The head of the 1 ← 0 band of ⁷²Ge¹⁹F⁺

For the ¹Σ⁺ state of ⁷²Ge¹⁹F⁺, let ρ = r/(1.674 Å) > 0 be the scaled bond length and z = 1 − 1/ρ. At rotational quantum number J, in cm⁻¹,

H_J = 0.4003(−d²/dρ² + J(J + 1)/ρ²) + V, V = 423100z² − 439000z³ − 133000z⁴ − 871000z⁵ + 11000000z⁶.

The constant B = 0.4003 belongs to the reduced mass 15.029 u. V was fitted to CCSD(T)/def2-TZVPP energies from 1.50 to 1.98 Å (rms error 2 cm⁻¹ about its unrounded minimum) and made to keep a single well outside that range; the rounded numbers define H_J.

Its eigenvalues are E(v, J), v = 0, 1, …. The R branch has lines R(J) = E(1, J + 1) − E(0, J). Find a J at which they stop rising and turn back, and prove it. All claims are about this model, not about experiment.

Bounds, including derived ones, are rounded outwards (lower ones down, upper ones up). Widths come from the rounded bounds, not all of which are printed.

An uncertified grid solution has rotational constants B₀ = 0.399106 and B₁ = 0.396717. With m = J + 1 the lines are then near 816.28 + 0.795823m − 0.002389m², highest at J ≈ 165.6. The centrifugal term −4Dm³, with D = 0.4003²/423100 = 3.79×10⁻⁷, moves this to 145.2, and the grid's own lines peak at J = 145. A proof needs opposite signs for

R(145) − R(144) = E(1, 146) − E(1, 145) − E(0, 145) + E(0, 144),
R(146) − R(145) = E(1, 147) − E(1, 146) − E(0, 146) + E(0, 145).

Upper bounds alone decide neither. Sharp lower bounds up to v = 1 need a rough one on v = 2. Sturm's theorem gives V ≥ 323000(z + 0.004)² − 23 on z < 1. This Kratzer potential has the exact levels 323000·1.004²·(1 − g/n²) − 23, with g = 323000/0.4003 = 806894.829 and n = v + ½ + √(g + (J + ½)²). Hence E(2, 144) ≥ 9926.8 (n = 912.321454), E(2, 145) ≥ 10037 (n = 912.480812), E(2, 146) ≥ 10148 (n = 912.641241) and E(2, 147) ≥ 10259.6 (n = 912.802740).

At J = 146, the 2 functions ρ^(1004.2 + k) exp(−980ρ), k = 0, 1, have Ritz values θ = 8801.77, 9566.91, rounded up. The residuals (H − θᵢ)φᵢ of the Ritz vectors have the Gram matrix

G ≈ [136.7, −18.47; −18.47, 520.9].

The distances to 10148 are d = 1346, 581.1. Lehmann's lower bounds are the eigenvalues of the matrix form of Temple's formula,

θᵢδᵢⱼ − Gᵢⱼ/√(dᵢdⱼ) ≈ [8801.66, 0.02; 0.02, 9566.01],

namely E(0, 146) ≥ 8801.66 and E(1, 146) ≥ 9566.00.

The table's first two rows take their upper bounds from ρ^1004.2 to ρ^1005.2, times exp(−980ρ), and each later row adds one power at either end. Widths of enclosures are relative to 2B = 0.8006, the spacing of lines near the band's origin. Bounds that are not printed are kept to 7 decimals. Lehmann's times leave out optimizing the Kratzer potential and the exponents.

lower bounds | width of E(0, 146) | width of E(1, 146) | R(145) − R(144) | R(146) − R(145) | time
Kratzer | 5090% | 13900% | [−152, 153] | [−152, 153] | 200 ms
Lehmann, 2 functions | 14% | 114% | [−1.1, 1.1] | [−1.1, 1.1] | 30 ms
Lehmann, 4 functions | 0.11% | 111% | [−0.9, 0.9] | [−0.9, 0.9] | 30 ms
Lehmann, 6 functions | 0.0048% | 0.074% | [0.0020, 0.0034] | [−0.0041, −0.0028] | 40 ms
Lehmann, 8 functions | 1.2×10⁻⁵% | 0.00087% | [0.002684, 0.002696] | [−0.003469, −0.003451] | 40 ms
Lehmann, 10 functions | 1.2×10⁻⁵% | 3.7×10⁻⁵% | [0.0026905, 0.0026913] | [−0.0034597, −0.0034589] | 50 ms

Both signs are first decided with 6 functions. The last row gives

J | E(0, J) | E(1, J + 1) | R(J)
144 | [8578.7768780, 8578.7768781] | [9455.5572062, 9455.5572065] | [876.7803281, 876.7803285]
145 | [8689.8899692, 8689.8899693] | [9566.6729883, 9566.6729886] | [876.7830190, 876.7830194]
146 | [8801.7047055, 8801.7047056] | [9678.4842653, 9678.4842656] | [876.7795597, 876.7795601]

So the R branch of ⁷²Ge¹⁹F⁺ turns back at J = 145, about 60.5 cm⁻¹ above the band's origin. The rigid estimate 165.6 is 21 lines too late, and the corrected one, 145.2, names the right line.

Gaps and ratios use the printed bounds unless stated. Intermediate decimals and uncertified values are each rounded from full precision, but the formula for the lines and both estimates of J use the printed constants.